The least central charge that holds a charge −1/6 of mass 24 beside an electron, in an S state

In continuous space, with ħ = 1, take particle 1 of mass 1 and charge −1, particle 2 of mass 24 and charge −1/6, and a fixed centre of charge Z:
H = p₁²/2 + p₂²/48 − Z/r₁ − Z/(6r₂) + 1/(6r₁₂),
with r₁ and r₂ measured from the centre. The sector with L = 0 and even parity has a level below the 1s energy of particle 1 and the centre exactly when Z exceeds a critical value Z*. Enclose Z*.

Bounds are rounded outwards (lower ones down, upper ones up), with the final value of Z rounded down. Gaps come from the printed numbers, as does the percentage, which is rounded down.

Scaling. In the Bohr units of particle 1 and the centre, with λ = 1/Z, binding means that M(λ) = p₁²/2 + (1/24)p₂²/2 − 1/r₁ − 1/(6r₂) + λ/(6r₁₂) + ½ has a negative level. M rises with λ, so one trial function bounds λ* = 1/Z* from below. An upper bound needs a proof that M ≥ 0.

Counting levels. With Π the projector on particle 1's 1s state, Cauchy–Schwarz gives 1/r₁₂ ≥ Π/d(r₂), where d(r) = r + 1/r − (1/r + ½)exp(−2r) is the mean of r₁₂ in that state. Outside Π, M is then at least ½ − ⅛ − 1/3 = 1/24. So M has no more negative levels than p²/48 + v in the s wave, with v = (1/6)(λ/d − 1/r). At λ = 1.125, v is −0.21, −0.062, −0.0078, 0.0025, 0.0022 and 0.0013 at r = 0.5, 1, 2, 4, 8 and 16. By Sturm's theorem, the nodes of the zero-energy solution in a step potential below v bound the number of levels:
λ | nodes at r | levels, at most
1 | 0.52, 3.0 | 2
1.12 | 0.52, 6.6 | 2
1.125 | 0.52 | 1
1.145 | 0.53 | 1
3.13 | none | 0
The projection alone thus gives λ* ≤ 3.13.

Temple's bound for a coupling. M = M(1.125) has at most one negative direction, so any ψ with ⟨M⟩ < 0 gives M ≥ −|Mψ⟩⟨Mψ|/|⟨M⟩|. Cauchy–Schwarz bounds |Mψ⟩⟨Mψ| by K × 1/(6r₁₂), with K = ⟨Mψ|6r₁₂|Mψ⟩. Hence λ* ≤ 1.125 + K/|⟨M⟩|, while any ψ gives λ* ≥ 1.125 − ⟨M⟩/⟨1/(6r₁₂)⟩. The two sides are optimized separately and evaluated in interval arithmetic, among
ψ = P(Ω) exp(−r₁ − 4.6r₂) + P(Ω − 1) exp(−2r₁ − 20r₂),
where each P(n) is any polynomial of degree n in r₁, r₂, r₁₂ (absent for n < 0).
Ω | terms | λ* ≥ | λ* ≤ | gap/(λ* − 1) | seconds
0 | 1 | 2.0 | 5.1 | 1.9 | 0.01
1 | 5 | 2.57 | 2.96 | 0.23 | 0.01
2 | 14 | 2.653 | 2.728 | 0.045 | 0.02
3 | 30 | 2.664 | 2.677 | 0.0078 | 0.06
4 | 55 | 2.6662 | 2.6682 | 0.0012 | 0.2
5 | 91 | 2.66640 | 2.66676 | 2.2e-4 | 0.7
6 | 140 | 2.666427 | 2.666509 | 4.9e-5 | 2
7 | 204 | 2.666428 | 2.666472 | 2.6e-5 | 4
8 | 285 | 2.666429 | 2.666449 | 1.2e-5 | 9
9 | 385 | 2.666429 | 2.666440 | 6.6e-6 | 20
At Ω = 3, for example, the upper bound's function has ⟨M⟩ ≈ −0.1493 and K ≈ 0.2317. Gaps are divided by λ* − 1 ≈ 1.67. The best bounds give 0.3750318 ≤ Z* ≤ 0.3750335.

What mattered at Ω = 7:
restriction | terms | λ* ≥ | λ* ≤ | gap/(λ* − 1)
no r₁₂ in P | 64 | 2.63 | 2.88 | 0.15
only even powers of r₁₂ | 120 | 2.664 | 2.709 | 0.027
P linear in r₁₂ | 113 | 2.66638 | 2.66721 | 5.0e-4
without exp(−2r₁ − 20r₂) | 120 | 2.666428 | 2.666479 | 3.1e-5

What follows. Binding survives a net Coulomb repulsion at long range, down to a central charge at least 62.49% below 1. In the last four rungs the best trial function at its threshold has ⟨r₁₂⟩ = 2.58, 2.58, 2.58 and 2.58 (uncertified), and in the last ⟨1/r₁₂⟩ = 0.568. For Z between Z* and 0.888 the sector has exactly one bound level.